Sturmian bounds for Be₂HeH₃¹²⁺ as a piece of the body-centred cubic lattice

Nuclei 1–6, of charges 2, 1, 4, 1, 4, 1, are fixed at (0,1,0), (0,1,2), (1,0,1), (2,1,0), (2,1,2) and (3,2,1), in units of 0.8/√3. An electron in ℝ³, at distances r₁, …, r₆ from them, has H = −½Δ − 2/r₁ − 1/r₂ − 4/r₃ − 1/r₄ − 4/r₅ − 1/r₆ in atomic units. We enclose its ground energy E.

Bounds are rounded outwards (lower ones down, upper ones up), and the ratios Mv/v up for E's lower bound and down for its upper one. Gaps and percentages of −E come from the printed bounds.

The point group is C₁, and no two sites are equivalent. The table gives the distances Rᵢⱼ, the potential of the other charges Zⱼ, and ⟨H⟩ (rounded up) in each nucleus's own 1s orbital. Distances, overlaps and matrices are shown rounded, but used unrounded.
site | to 1 | to 2 | to 3 | to 4 | to 5 | to 6 | Σ Zⱼ/Rᵢⱼ | 1s energy
1 | 0 | 0.924 | 0.8 | 0.924 | 1.31 | 1.53 | 10.9 | −12.1
2 | 0.924 | 0 | 0.8 | 1.31 | 0.924 | 1.53 | 12.9 | −9.42
3 | 0.8 | 0.8 | 0 | 0.8 | 0.8 | 1.31 | 10.8 | −18.6
4 | 0.924 | 1.31 | 0.8 | 0 | 0.924 | 0.8 | 13.5 | −9.64
5 | 1.31 | 0.924 | 0.8 | 0.924 | 0 | 0.8 | 9.95 | −17.8
6 | 1.53 | 1.53 | 1.31 | 0.8 | 0.8 | 0 | 11.3 | −8.74
Site 3 gives E ≤ −18.6, and merging all 13 units of charge gives E ≥ −84.5.

In the inner product of −½Δ + k²/2, k/rᵢ = Σₙ Pᵢₙ/n, where Pᵢₙ projects on the n² Sturmians of shell n about site i (hydrogen orbitals, all with exponent k). So H ≥ −k²/2 exactly when K = Σ ZᵢPᵢₙ/n is at most k (Birman–Schwinger). Past shell N, replacing 1/n by 1/(N+1) raises K and gives a lower bound on E, while replacing it by 0 gives an upper bound. As Σₙ Pᵢₙ = 1, either leaves a finite matrix.

For N = 1, K ≤ 6.5 + ½Σ ZᵢPᵢ₁, and that sum's nonzero eigenvalues are those of Mᵢⱼ = S(Rᵢⱼ)Zⱼ, with the overlap S(R) = (1+kR)e^(−kR). For a positive v, the top one lies between the least and greatest (Mv)ᵢ/vᵢ (Collatz–Wielandt). At k = 8.6, S(0.8) = 0.0081, S(0.924) = 0.0032 and the rest are under 0.0005. With v = 1 the greatest ratio is 4.065. So K ≤ 6.5 + 4.065/2 ≤ 8.6, and E ≥ −36.98.
For the upper bound, K ≥ Σ ZᵢPᵢ₁. At k = 4.5, S(0.8) = 0.126, S(0.924) = 0.081, S(1.31) = 0.019 and S(1.53) = 0.0080. Here are M and a v:
M | 1 | 2 | 3 | 4 | 5 | 6 | v | Mv/v
1 | 2 | 0.081 | 0.503 | 0.081 | 0.077 | 0.008 | 0 | –
2 | 0.161 | 1 | 0.503 | 0.019 | 0.323 | 0.008 | 0 | –
3 | 0.251 | 0.126 | 4 | 0.126 | 0.503 | 0.019 | 1 | 4.502
4 | 0.161 | 0.019 | 0.503 | 1 | 0.323 | 0.126 | 0 | –
5 | 0.038 | 0.081 | 0.503 | 0.081 | 4 | 0.126 | 1 | 4.502
6 | 0.016 | 0.008 | 0.077 | 0.126 | 0.503 | 1 | 0 | –
So K reaches 4.502 ≥ 4.5, and E ≤ −10.125.

More shells, with k tuned, give these bounds in interval arithmetic.
N | functions | tail 13/(N+1) | lower | upper | gap/(−E) | time
1 | 6 | 13/2 | −36.3 | −10.4 | 132% | 60 ms
2 | 30 | 13/3 | −25.2 | −13.4 | 60% | 50 ms
3 | 84 | 13/4 | −21.5 | −16.6 | 25% | 70 ms
4 | 180 | 13/5 | −20.5 | −18.4 | 11% | 0.1 s
6 | 546 | 13/7 | −19.97 | −19.35 | 3.2% | 0.5 s
8 | 1224 | 13/9 | −19.84 | −19.54 | 1.5% | 2.2 s
9 | 1710 | 13/10 | −19.81 | −19.59 | 1.1% | 5.6 s
From N = 6 to 9 the gap falls like N^−2.6. The upper bound passes site 3's −18.6 by N = 6. An uncertified Ritz calculation in 339 Gaussians gives −19.72.

A cut only misprices the weight beyond it. Here, uncertified, are the N = 9 trial state's weights ⟨Pᵢₙ⟩ in percent, the Gaussians' ⟨1/rᵢ⟩ = −∂E/∂Zᵢ, and the same derivative of the N = 2 lower bound.
site | n=1 | 2 | 3 | 4 | 5 | 6 | n>6 | ⟨1/rᵢ⟩ | at N=2
1 | 1.2 | 7.6 | 24.0 | 32.1 | 16.8 | 5.9 | 12.4 | 1.12 | 2.22
2 | 1.6 | 12.0 | 33.8 | 32.3 | 8.0 | 3.7 | 8.6 | 1.27 | 2.23
3 | 52.3 | 22.6 | 12.6 | 6.7 | 2.2 | 1.2 | 2.4 | 3.04 | 4.60
4 | 1.9 | 13.0 | 34.4 | 31.1 | 7.4 | 3.7 | 8.5 | 1.29 | 2.23
5 | 29.2 | 20.4 | 22.1 | 16.1 | 4.9 | 2.4 | 4.9 | 2.27 | 4.34
6 | 0.3 | 3.7 | 15.4 | 27.9 | 23.1 | 11.4 | 18.2 | 0.960 | 2.22
So ⟨−½Δ⟩ ≈ −19.72 + 2×1.12 + 1.27 + 4×3.04 + 1.29 + 4×2.27 + 0.960 ≈ 7.3. Cutting only some sites from 6 shells to 2 drops the lower bound from −19.97 to −21.13 for {5} (5.9% of −E), −20.91 for {1} (4.8%), −20.70 for {3} (3.7%), −20.51 for {6} (2.8%), −20.30 for {2} (1.7%) and −20.29 for {4} (1.6%).

Taking one nucleus away, with the others fixed, releases its repulsion less the rise in E:
removed | N | new E | repulsion lost | net energy released
1 | 8 | [−17.69, −17.46] | [21.75, 21.76] | [19.40, 19.86]
2 | 8 | [−18.59, −18.30] | [12.91, 12.92] | [11.40, 11.92]
3 | 8 | [−13.15, −12.84] | [43.06, 43.07] | [36.09, 36.63]
4 | 8 | [−18.57, −18.28] | [13.51, 13.52] | [11.98, 12.50]
5 | 8 | [−14.01, −13.78] | [39.78, 39.79] | [33.75, 34.21]
6 | 10 | [−18.84, −18.70] | [11.27, 11.28] | [10.16, 10.53]
Losing nucleus 3 provably releases most among these.